Free energy of the Ising antiferromagnet in a field on the square lattice

The infinite square lattice has a site at each integer (x,y). Bonds join sites that differ by (1,0) or (0,1). Each site has a spin + or −, and δᵢⱼ is 1 for equal spins and 0 otherwise, while uᵢ is 1 for + and 0 for −. The Boltzmann weight has a factor (1/3)^δᵢⱼ for each bond and 3^uᵢ for each site. Up to a shift of the energy's zero, that is H = −ΣJσᵢσⱼ − hΣσᵢ with βJ = −0.549 and βh = 0.549. Bound κ = lim Z^(1/N), where Z sums these weights on a rectangle of N sites with free boundaries. The free energy per site is −kT ln κ.

Bounds are rounded outwards (lower ones down, upper ones up), and the gaps between them come from the printed numbers.

Let λₙ and μₙ be the growth factors of Z per row on an open strip and on a cylinder, with rows of n sites. Building Z column by column instead uses a matrix S that is symmetric, because the weights are mirror symmetric. Rayleigh's principle for S, with half of a strip as trial vector, gives κ^(n−m) ≥ λₙ/λₘ for odd m < n, and tr Sⁿ gives κⁿ ≤ μₙ for even n (Calkin–Wilf).

Each growth factor is the top eigenvalue of a transfer matrix T. Rows equivalent under spatial symmetry form one class. Entry (i, j) sums the weights of all rows of class j that can follow one of class i.

Strip of 1, on +, −: 3T = [3 3; 9 1], so λ₁ = (2 + 2√7)/3 ≈ 2.4305.
Strip of 2, on ++, +−, −−: 27T = [9 54 9; 27 90 3; 81 54 1] maps (33, 53, 51) to (3618, 5814, 5586), so 5586/51 ≤ 27λ₂ ≤ 5814/53. Numerically, λ₂ ≈ 4.0623.
Cylinder of 2, joined both ways round, on ++, +−, −−: 81T = [9 162 9; 27 270 3; 81 162 1] maps (9, 15, 11) to (2610, 4326, 3170), so 3170/11 ≤ 81μ₂ ≤ 2610/9. Numerically, μ₂ ≈ 3.5616.
Strip of 3, on +++, ++−, +−+, +−−, −+−, −−−: 243T = [27 162 243 162 243 27; 81 270 729 270 81 9; 81 486 81 54 729 9; 243 810 243 90 243 3; 243 162 2187 162 27 3; 729 486 729 54 81 1] maps (17, 25, 31, 27, 48, 31) to (28917, 42183, 52767, 46101, 81741, 52519), so 42183/25 ≤ 243λ₃ ≤ 46101/27. Numerically, λ₃ ≈ 6.9965.
Cylinder of 3, on +++, ++−, +−−, −−−: 729T = [27 729 729 27; 81 1539 891 9; 243 2673 513 3; 729 2187 243 1] maps (23, 37, 47, 40) to (62937, 101043, 128721, 109147), so 109147/40 ≤ 729μ₃ ≤ 128721/47. Numerically, μ₃ ≈ 3.7499.
Cylinder of 4, on ++++, +++−, ++−−, +−+−, +−−−, −−−−: 6561T = [81 2916 2916 13122 2916 81; 243 6804 4860 21870 2916 27; 729 14580 8100 13122 1620 9; 729 14580 2916 59778 1620 9; 2187 26244 4860 21870 756 3; 6561 26244 2916 13122 324 1] maps (14, 23, 19, 56, 29, 22) to (944784, 1562112, 1281456, 3795696, 1973280, 1495120), so 1281456/19 ≤ 6561μ₄ ≤ 1973280/29. Numerically, μ₄ ≈ 10.332.

Each eigenvalue lies between a Rayleigh quotient and the largest ratio (Tv)ᵢ/vᵢ of a positive vector (Collatz–Wielandt), and what follows uses those enclosures unrounded, or the exact values. The table skips some odd n, takes the best m, and gives the least gap so far in ln κ over the estimated entropy, Δ ≈ 0.14 per site.
n | m | κ ≥ | κ ≤ | gap/Δ | time
2 | 1 | 1.6713 | 1.8873 | 87% | <0.01 s
3 | 1 | 1.6966 | – | 76% | <0.01 s
4 | 3 | 1.7376 | 1.7929 | 22% | <0.01 s
5 | 3 | 1.7429 | – | 20% | <0.01 s
6 | 5 | 1.7553 | 1.7805 | 10% | <0.01 s
8 | 7 | 1.7642 | 1.7774 | 5.3% | <0.01 s
10 | 9 | 1.7692 | 1.7764 | 2.9% | <0.01 s
12 | 11 | 1.7721 | 1.7760 | 1.6% | 0.03 s
14 | 13 | 1.7737 | 1.7759 | 0.89% | 0.1 s
16 | 15 | 1.7746 | 1.7759 | 0.52% | 0.8 s

Parity matters here: μ₃^(1/3) = 1.554 is below κ.

Altogether 0.57357 ≤ ln κ ≤ 0.57431. With all weights raised to the powers 1 ∓ 0.1, μ₁₆ gives κ ≤ 1.7050 and κ ≤ 1.8605. As ln κ is convex in that power, chords to κ ≥ 1.7746 bound its slope, the mean log weight per site: 0.400 ≤ ⟨ln w⟩ ≤ 0.473. So the entropy has 0.100 ≤ ln κ − ⟨ln w⟩ ≤ 0.175.